Bounding an observable with 2-RDM conditions: one C=C bond and one C–F σ bond of vinyl fluoride with its C1–C2 bond stretched to 1.50 Å

Vinyl fluoride (C₂H₃F, SMILES C=CF, with its heavy atoms numbered from the left), with its C1–C2 bond stretched from 1.31 to 1.50 Å. Bond lengths in Å: C2–F 1.34. We keep 6 electrons in 6 localized RHF/cc-pVDZ orbitals, and freeze the other 18. Filled in the mean field: 1 = σ(C2–F), 2 = σ(C1–C2), 3 = π(C1–C2). Empty: 4 = π*(C1–C2), 5 = σ*(C2–F), 6 = σ*(C1–C2).

H = Σ h_pq E_pq + ½ Σ (pq|rs)(E_pq E_rs − δ_qr E_ps), where E_pq = a_p†a_q + b_p†b_q, and a and b annihilate up and down electrons. Our bounds are for this finite model, defined by these rounded integrals, with h_pq = h_qp, (pq|rs) = (qp|rs) = (rs|pq) and all others zero. Repulsion integrals under 8 were replaced by their mean field. All energies are in millihartree.
h11 = −3525, h22 = −3183, h33 = −2378, h44 = −2278, h55 = −2343, h66 = −2196, h12 = −108, h15 = −97, h16 = 35, h25 = −54, h26 = 190, h34 = 241, h56 = 84
(11|11) = 935, (11|22) = 377, (11|33) = 332, (11|44) = 388, (11|55) = 725, (11|66) = 387, (22|22) = 711, (22|33) = 488, (22|44) = 490, (22|55) = 445, (22|66) = 646, (33|33) = 431, (33|44) = 442, (33|55) = 371, (33|66) = 475, (44|44) = 480, (44|55) = 428, (44|66) = 500, (55|55) = 669, (55|66) = 449, (66|66) = 640
(14|14) = 10, (15|15) = 183, (16|16) = 11, (23|23) = 59, (24|24) = 24, (25|25) = 26, (26|26) = 151, (34|34) = 137, (35|35) = 14, (36|36) = 27, (45|45) = 23, (46|46) = 38, (56|56) = 28
(11|12) = 10, (11|15) = −146, (11|16) = 22, (11|25) = 44, (11|26) = −87, (11|34) = −107, (11|56) = −29, (22|15) = 77, (22|16) = −22, (22|25) = −14, (22|26) = −15, (22|34) = −13, (33|15) = 54, (33|16) = −12, (44|15) = 58, (44|16) = −8, (44|26) = −15, (44|34) = −17, (55|12) = 10, (55|15) = −30, (55|16) = 11, (55|25) = 23, (55|26) = −109, (55|34) = −120, (55|56) = −9, (66|15) = 75, (66|16) = −19, (66|25) = −11
(12|15) = 12, (12|25) = 12, (12|26) = −11, (12|34) = −8, (12|56) = −11, (13|35) = 9, (13|45) = −11, (14|23) = −9, (14|35) = −10, (14|45) = 12, (15|16) = −16, (15|26) = −31, (15|34) = −29, (15|56) = 12, (16|25) = −8, (16|56) = 12, (23|35) = 8, (23|45) = −12, (23|46) = 43, (24|36) = 25, (24|45) = 8, (25|56) = −24, (26|34) = 110, (34|56) = −8, (35|45) = −17, (45|46) = −9

We want two-sided bounds on A = d3, the probability that π(C1–C2) is doubly occupied, in the lowest singlet. Which conditions matter for it? The variational 2-RDM (two-electron reduced density matrix) lower bound, or bootstrap, is a semidefinite program. Its unknowns are the one- and two-body moments (expectation values), and it minimizes ⟨H⟩ under conditions that the true state meets. The moments that it finds, the minimizer, need not be those of any state. They can be taken real, and averaged over spin rotations and the changes of orbitals' signs that leave H unchanged. We start with the sum rules ⟨N⟩ = 6, ⟨E_pq N⟩ = 6⟨E_pq⟩ and ⟨S²⟩ = 0, and with ⟨O†O⟩ ≥ 0 for every O that removes two electrons (the P condition), adds two (Q) or moves one (G). To bound A, we minimize ⟨A⟩ or ⟨−A⟩ instead, with the ceiling ⟨H⟩ ≤ −11503.13, which is just above the energy of multireference CISD (up to two electrons moved from 222000 or 220200). We build several such CI states with the help of the exact eigenvector, and pick one with a small error. At each step we try further conditions, going on to larger ones, up to a limit, if none gains much. We shortlist them by their results, and from that list keep the cheapest that narrows the range at least nine tenths as much as the best. Tables also give the gain in the energy bound.

For orbital 1, say, α1 = a1†a1, β1 = b1†b1, α1′ = 1 − α1, n1 = E11, m1 = 2 − n1, S1 is its spin, and z1, s1 and d1 project on zero, single and double occupation. A configuration lists the number of electrons in each orbital. We compare with a trial state, here the lowest singlet eigenvector, at −11503.675. Its main configurations, with their weights rounded down, are 222000 93.2%, 220200 4.2%, 211101 1.1%, 022020 0.52%, 202002 0.45%, 121110 0.06%. Numbers are computed in floating point unless they are called proved. Proved bounds are rounded outwards. Unproved energies and gains can be off by 1 in their last digit, as we round them so that they add up. Working uses the printed numbers, an expectation value given without working uses the unrounded moments, and a 0 may be a small number rounded.

The trial state has ⟨A⟩ = 0.9434. Adding λA to H, made Hermitian, would change its energy by λ⟨A⟩ − ½χλ² to second order, with χ = 0.15 per hartree. So actual states with a small extra energy g can shift ⟨A⟩ by about √(2χg). P, Q and G bound the energy by −11508.072, which is g = 4.942 below the ceiling, and that suggests a range of ±0.0385. Diagonalizing H + λA for all λ shows that actual singlet states within that g shift it by −0.0458 and +0.0314 at most.

Step 1. The range is 0.8926 to 0.9744, a width of 0.0818. We always look at the end that is further from the trial state's value. Here that is the lower end, the minimizer of ⟨A⟩. We show a few of the moments, rounded, in units of 10⁻⁴. We mostly pick ones that differ a lot from the trial state's, or that A or a test below depends on.
moment | meaning | trial state | minimizer
d3 | π(C1–C2) doubly occupied | 9434 | 8926
m3 | holes in π(C1–C2) | 1003 | 1973
n4 | electrons in π*(C1–C2) | 999 | 1949
z2 | σ(C1–C2) empty | 55 | 77
S2·S5 | spin correlation of σ(C1–C2) and σ*(C2–F) | 1 | 13
E43 | an electron from π(C1–C2) to π*(C1–C2) | −194 | −343
E43² | a pair from π(C1–C2) to π*(C1–C2) | −4037 | −5653
Against the trial state, the minimizer changes the terms of H that move no electrons by +32.40. Among the others, it saves most on moving a pair from π(C1–C2) to π*(C1–C2) (−22.13).

In the first two steps we search separately for broken equations ⟨[H, E_pq]⟩ = 0, and may reserve a numbered test for one of them, even if other kinds of test promise more. To find the other numbered tests, we scan thousands of simple inequalities at the minimizer, and pick a few that it breaks, favouring short ones with a large estimated gain. For contrast, we sometimes add one that it meets.

(1) An eigenstate's energy doesn't change to first order when π(C1–C2) is rotated into π*(C1–C2), so ⟨[H, E43]⟩ = 0. We write out the commutator's largest terms, with the moments as plain numbers, and add the others last.
⟨[H, E43]⟩ = ⟨526 E43 − 17 E43² + 372 E62 − 285 E43m3 − 236 E43n4 − 223 n5 − 18 n4 + …⟩ = 526(−0.0343) − 17(−0.5653) + 372(0.0154) − 285(0.0164) − 236(0.0162) − 223(0.0163) − 18(0.1949) + 8.94 ≈ −9.4, which is impossible.

(2) The spin of σ(C1–C2) can't pair fully with π(C1–C2) and σ*(C1–C2) at once. They have spin j ≤ 1, and its product with a spin ½ is at least −(j + 1)/2. So S2·(S3 + S6) ≥ −s2.
⟨s2 + S2·S3 + S2·S6⟩ = 122 + (−92) + (−63) = −33, which is impossible. The trial state gives 2.4.

(3) The spin of σ(C1–C2) can couple to σ*(C2–F) only while that holds one electron, and S2·S5 is −¾ in a singlet and ¼ in a triplet. So S2·S5 ≤ ¼ s5.
⟨¼ s5 − S2·S5⟩ = ¼(13) − 13 = −9.75, which is impossible. The trial state gives 2.4.

Erdahl's T1 condition is ⟨O†O + OO†⟩ ≥ 0 for any sum O of products of three annihilators. The three-body terms cancel. T2 is like T1, but for products of a creator followed by two annihilators. T2′ extends T2 by letting each of its two squares add its own single annihilators, on any of the same orbitals, to O. Braces limit O to some orbitals. Three sets in braces give the orbitals for each of O's three factors. Doublet or quartet limits O to that spin. We can ask that a few orbitals have a positive reduced density matrix, with only the electron numbers and spins that the other orbitals can complete. Its higher moments are new unknowns, shared with any other condition on those orbitals. The Brillouin conditions are ⟨[H, E_pq]⟩ = 0, which holds in any eigenstate.
A condition's cost is its number of Lagrange multipliers: one for an equation or inequality, and r(r + 1)/2 for each spin block with r rows, which makes 2034 for P, Q and G.
To search for good orbitals for a type of condition, we estimate the gains of many choices for the end that we look at, solve with up to three of the most promising, and list the best for that end. Other candidates may just take the orbitals of a numbered test. In all we solve with 14 conditions, and list 9.
condition | cost | energy gain | least ⟨A⟩ | greatest ⟨A⟩ | width
(3) alone | 1 | 0.034 | 0.8931 | 0.9744 | 0.0813
(2) alone | 1 | 0.191 | 0.8960 | 0.9744 | 0.0784
(1) alone | 1 | 0.000 | 0.8928 | 0.9744 | 0.0816
quartet T2 on {1,3} | 3 | 0.042 | 0.8928 | 0.9744 | 0.0816
density matrix of {2,5} | 15 | 0.036 | 0.8931 | 0.9744 | 0.0813
Brillouin conditions | 15 | 0.000 | 0.8928 | 0.9744 | 0.0816
T2′ on {4}†{2}{6} | 37 | 0.181 | 0.8940 | 0.9739 | 0.0799
T1 on {3,4,6} | 37 | 0.118 | 0.8942 | 0.9732 | 0.0790
density matrix of {2,3,6} | 105 | 0.620 | 0.8987 | 0.9717 | 0.0730
The Brillouin conditions close 0% of the energy gap, and under 1% of the range. We keep the density matrix of {2,3,6}.

Step 2. We look at the lower end, the minimizer of ⟨A⟩.
moment | meaning | trial state | minimizer
d3 | π(C1–C2) doubly occupied | 9434 | 8987
m3 | holes in π(C1–C2) | 1003 | 1881
m1m3 | holes in σ(C2–F) times holes in π(C1–C2) | 20 | 68
m3n4 | holes in π(C1–C2) times electrons in π*(C1–C2) | 1862 | 3619
E43² | a pair from π(C1–C2) to π*(C1–C2) | −4037 | −5577

(4) An odd number of electrons in σ(C2–F), π(C1–C2) and σ*(C2–F) leaves a net spin. With Y = m1 − m3 − n5 + 1 and T = S1 + S3 + S5, Y + 2Tz is odd, so its square is at least 1, and averaging over rotations gives 3Y² + 4T² ≥ 3.
⟨Y²⟩ = ⟨1 + 3 m1 − m3 − n5 + 2 z1 + 2 z3 + 2 d5 − 2 m1m3 − 2 m1n5 + 2 m3n5⟩ = 10000 + 3(147) − 1881 − 155 + 2(66) + 2(867) + 2(75) − 2(68) − 2(287) + 2(52) = 9815
⟨T²⟩ = ⟨¾ s1 + ¾ s3 + ¾ s5 + 2 S1·S3 + 2 S1·S5 + 2 S3·S5⟩ = ¾(14) + ¾(146) + ¾(6) + 2(−14) + 2(−2) + 2(−11) = 70.5
⟨3Y² + 4T² − 3⟩ = 3(9815) + 4(70.5) − 30000 = −273, which is impossible. The trial state gives 38.

(5) An orbital that is empty or doubly occupied acts as a spin ½ (Anderson's pseudospin), which adding a pair flips. W = ¼[(n1 − 1)(n2 − 1) + (E12² + E21²)] is a product of the pseudospins of σ(C2–F) and σ(C1–C2). It is ¼ or −¾ if neither is singly occupied, and otherwise 0. So W ≤ ¼(1 − s2).
⟨¼(1 − s2) − W⟩ = ⟨¼ m1 + ½ z2 − ¼ m1m2 − ½ E21²⟩ = ¼(147) + ½(72) − ¼(95) − ½(48) = 25, so it holds. The trial state gives 47.

(6) This tests the amplitude for moving two electrons from π(C1–C2) and π*(C1–C2) to σ(C1–C2) and σ*(C1–C2) with the T1 operators u = a3b3a4, v = a2a3b6 and w = a1b1a4, writing (u,v) for ⟨u†v + vu†⟩.
(u,u) = ⟨α3β3α4 + α3′β3′α4′⟩ = ⟨½ n4 + z3 − ½ m3n4⟩ = ½(1869) + 867 − ½(3619) = −8, which is already impossible
(v,v) = ⟨α2α3β6 + α2′α3′β6′⟩ = ⟨½ n6 + ¼ m2m3 − ¼ m2n6 − ¼ m3n6 + ⅓ S2·S3 − ⅓ S2·S6 − ⅓ S3·S6⟩ = ½(279) + ¼(187) − ¼(413) − ¼(200) + ⅓(−68) − ⅓(−64) − ⅓(32) = 21
(w,w) = ⟨α1β1α4 + α1′β1′α4′⟩ = ⟨½ n4 + z1 − ½ m1n4⟩ = ½(1869) + 66 − ½(112) = 944.5
(u,v) = ⟨a2†b6†b3a4⟩ = ⟨⅙ E23E64 + ⅓ E63E24⟩ = ⅙(−74) + ⅓(−25) ≈ −20.7
(u,w) = ⟨a3†b3†b1a1⟩ = ⟨½ E31²⟩ = ½(87) = 43.5
(v,w) = 0
For O = 15u + 8v − w, (O,O) = 225(−8) + 64(21) + 944.5 + 240(−20.7) − 30(43.5) − 16(0) = −5784.5, which is impossible. The trial state gives 501.

We solve with 30 conditions, and list 10. From a long list like this one we also drop some at random, but never the best of all for that end.
condition | cost | energy gain | least ⟨A⟩ | greatest ⟨A⟩ | width
(6) alone | 1 | 0.285 | 0.9001 | 0.9713 | 0.0712
(5) alone | 1 | 0.000 | 0.8987 | 0.9717 | 0.0730
Brillouin conditions | 15 | 0.007 | 0.8990 | 0.9716 | 0.0726
(4) for every choice of orbitals | 60 | 0.136 | 0.8996 | 0.9717 | 0.0721
density matrix of {1,3,5} | 105 | 0.238 | 0.9001 | 0.9713 | 0.0712
T1 on {1,3}{4,6}{1,2,3} | 157 | 0.334 | 0.9004 | 0.9710 | 0.0706
T1 on {2,3,4,6} | 220 | 0.745 | 0.9038 | 0.9697 | 0.0659
T1 on {2,3,4,5,6} | 875 | 1.242 | 0.9071 | 0.9680 | 0.0609
T1 on {3,4}{1,2,3,4}{1,2,4,5,6} | 1008 | 1.349 | 0.9070 | 0.9673 | 0.0603
T2 on {1,3,4,5}†{1,5}{3,4,5} | 1200 | 0.888 | 0.9041 | 0.9692 | 0.0651
We keep T1 on {2,3,4,5,6}.

Step 3. We look at the lower end, the minimizer of ⟨A⟩.
moment | meaning | trial state | minimizer
d3 | π(C1–C2) doubly occupied | 9434 | 9071
d5 | σ*(C2–F) doubly occupied | 58 | 72
m3 | holes in π(C1–C2) | 1003 | 1696
m1n5 | holes in σ(C2–F) times electrons in σ*(C2–F) | 240 | 277
E43² | a pair from π(C1–C2) to π*(C1–C2) | −4037 | −5271

(7) W = S4·S5 − S2·S5 vanishes unless σ*(C2–F) has an unpaired electron. If only orbital 4 has one too, W ≥ −¾, and if only 2 has, W ≥ −¼. If both have, W is 0 in the quartet and ±½√3 in the doublets. So, rounding down, W ≥ −⅞ s5.
⟨⅞ s5 + S4·S5 − S2·S5⟩ = ⅞(4) + (−5) − 6 = −7.5, which is impossible. The trial state gives 5.6.

(8) This tests the amplitude for moving a pair from σ(C2–F) to σ(C1–C2) with the T1 operators u = a1b1a5, v = a2b2a5 and w = a3b3a5.
(u,u) = ⟨α1β1α5 + α1′β1′α5′⟩ = ⟨½ n5 + z1 − ½ m1n5⟩ = ½(147) + 66 − ½(277) = 1
(v,v) = ⟨α2β2α5 + α2′β2′α5′⟩ = ⟨½ n5 + z2 − ½ m2n5⟩ = ½(147) + 62 − ½(80) = 95.5
(w,w) = ⟨α3β3α5 + α3′β3′α5′⟩ = ⟨½ n5 + z3 − ½ m3n5⟩ = ½(147) + 768 − ½(76) = 803.5
(u,v) = ⟨a2†b2†b1a1⟩ = ⟨½ E21²⟩ = ½(44) = 22
(u,w) = ⟨a3†b3†b1a1⟩ = ⟨½ E31²⟩ = ½(98) = 49
(v,w) = ⟨a3†b3†b2a2⟩ = ⟨½ E32²⟩ = ½(78) = 39
For O = 17u − 3v − w, (O,O) = 289(1) + 9(95.5) + 803.5 − 102(22) − 34(49) + 6(39) = −1724, which is impossible. The trial state gives 968.

We solve with 33 conditions, and list 10.
condition | cost | energy gain | least ⟨A⟩ | greatest ⟨A⟩ | width
(8) alone | 1 | 0.161 | 0.9080 | 0.9676 | 0.0596
(8) with any coefficients | 6 | 0.189 | 0.9082 | 0.9674 | 0.0592
Brillouin conditions | 15 | 0.008 | 0.9074 | 0.9679 | 0.0605
density matrix of {2,4,5} | 105 | 0.024 | 0.9073 | 0.9680 | 0.0607
(7) for every choice of orbitals | 120 | 0.029 | 0.9073 | 0.9679 | 0.0606
density matrices of {1,2,5} and {1,3,5} | 210 | 0.300 | 0.9091 | 0.9670 | 0.0579
T1 on {1,3,5}{3,4,5}{1,2,3,4} | 650 | 0.669 | 0.9117 | 0.9657 | 0.0540
T1 on {1,2,3,4,5} | 875 | 0.796 | 0.9127 | 0.9651 | 0.0524
T1 on {1,3,5}{1,2,3,5}{2,4,5,6} | 1312 | 1.125 | 0.9153 | 0.9637 | 0.0484
quartet T2 on {1,2,3,4,5,6}†{1,3,4,5}{2,3,4,5} | 1830 | 1.064 | 0.9147 | 0.9639 | 0.0492
We keep T1 on {1,3,5}{1,2,3,5}{2,4,5,6}.

Step 4. We look at the lower end, the minimizer of ⟨A⟩. The unit is now 10⁻⁵.
moment | meaning | trial state | minimizer
d3 | π(C1–C2) doubly occupied | 94339 | 91529
m3 | holes in π(C1–C2) | 10029 | 15387
n4 | electrons in π*(C1–C2) | 9995 | 15258
S1·S3 | spin correlation of σ(C2–F) and π(C1–C2) | −48 | −106
E43² | a pair from π(C1–C2) to π*(C1–C2) | −40374 | −50126

(9) W = 3 S1·S3 − 5 S1·S6 vanishes unless σ(C2–F) has an unpaired electron. If only orbital 3 has one too, W ≥ −9/4, and if only 6 has, W ≥ −5/4. If both have, W is −½ in the quartet and −3 or 4 in the doublets. So W ≥ −3 s1.
⟨3 s1 + 3 S1·S3 − 5 S1·S6⟩ = 3(145) + 3(−106) − 5(40) = −83, which is impossible. The trial state gives 185.

We solve with 35 conditions, and list 10.
condition | cost | energy gain | least ⟨A⟩ | greatest ⟨A⟩ | width
(9) alone | 1 | 0.003 | 0.9154 | 0.9637 | 0.0483
Brillouin conditions | 15 | 0.005 | 0.9154 | 0.9636 | 0.0482
density matrix of {1,3,6} | 105 | 0.076 | 0.9159 | 0.9635 | 0.0476
doublet T1 on {1,5}{2,5,6}{2,5,6} | 120 | 0.076 | 0.9160 | 0.9634 | 0.0474
T1 on {1,5}{2,5,6}{2,5,6} | 130 | 0.076 | 0.9160 | 0.9634 | 0.0474
T2 on {1,3,5} | 423 | 0.007 | 0.9154 | 0.9637 | 0.0483
all of T1 | 2695 | 0.413 | 0.9189 | 0.9618 | 0.0429
T2′ on {1,2,5,6} | 2928 | 0.313 | 0.9182 | 0.9625 | 0.0443
T2 on {1,2,3,4,5} | 9150 | 0.313 | 0.9182 | 0.9626 | 0.0444
T2′ on {1,2,3,4,5} | 10455 | 0.426 | 0.9191 | 0.9621 | 0.0430
We keep all of T1.

Step 5. We look at the lower end, the minimizer of ⟨A⟩. The unit is now 10⁻⁴.
moment | meaning | trial state | minimizer
d3 | π(C1–C2) doubly occupied | 9434 | 9189
m3 | holes in π(C1–C2) | 1003 | 1473
n4 | electrons in π*(C1–C2) | 999 | 1461
E43² | a pair from π(C1–C2) to π*(C1–C2) | −4037 | −4907
E42E63 | electrons from σ(C1–C2) to π*(C1–C2) and from π(C1–C2) to σ*(C1–C2) | −13 | −107

A triangle inequality says that the probabilities of an occupation pattern on three spin orbitals and of its opposite have a nonnegative sum.
We solve with 22 conditions, and list 10.
condition | cost | energy gain | least ⟨A⟩ | greatest ⟨A⟩ | width
Brillouin conditions | 15 | 0.000 | 0.9190 | 0.9618 | 0.0428
density matrices of {1,2,5}, {1,3,5}, {1,3,6} and {2,4,5} | 420 | 0.106 | 0.9199 | 0.9616 | 0.0417
T2 on {1,3,5} | 423 | 0.000 | 0.9189 | 0.9618 | 0.0429
all triangle inequalities | 440 | 0.000 | 0.9189 | 0.9618 | 0.0429
quartet T2 on {1,2,3,4,5,6}†{1,3,6}{2,3,6} | 666 | 0.171 | 0.9206 | 0.9612 | 0.0406
density matrix of {1,2,3,6} | 860 | 0.165 | 0.9207 | 0.9613 | 0.0406
T2′ on {1,2,3,6}†{2,6}{1,2,3} | 1588 | 0.115 | 0.9199 | 0.9614 | 0.0415
density matrices of {1,2,3,6} and {2,4,5,6} | 1720 | 0.209 | 0.9210 | 0.9610 | 0.0400
quartet T2 | 4095 | 0.278 | 0.9218 | 0.9606 | 0.0388
T2′ on {1,2,3,4,5,6}†{2,3,4}{1,2,4,6} | 10263 | 0.500 | 0.9238 | 0.9593 | 0.0355
We keep T2′ on {1,2,3,4,5,6}†{2,3,4}{1,2,4,6}.

For comparison, we add whole conditions to P, Q and G in place of ours.
condition | cost | energy gap | width | width with the Brillouin conditions too
all of T1 | 2695 | 0.997 | 0.0429 | 0.0428
all of T2′ | 30201 | 0.128 | 0.0285 | 0.0283

For the conditions that we kept, the Lagrange multipliers write A and −A as constants plus terms with nonnegative expectation values (sum-of-squares certificates, too long to print). Rounding them and the trial state, checking in exact arithmetic and rounding the result outwards proves 0.9238 ≤ ⟨A⟩ ≤ 0.9594.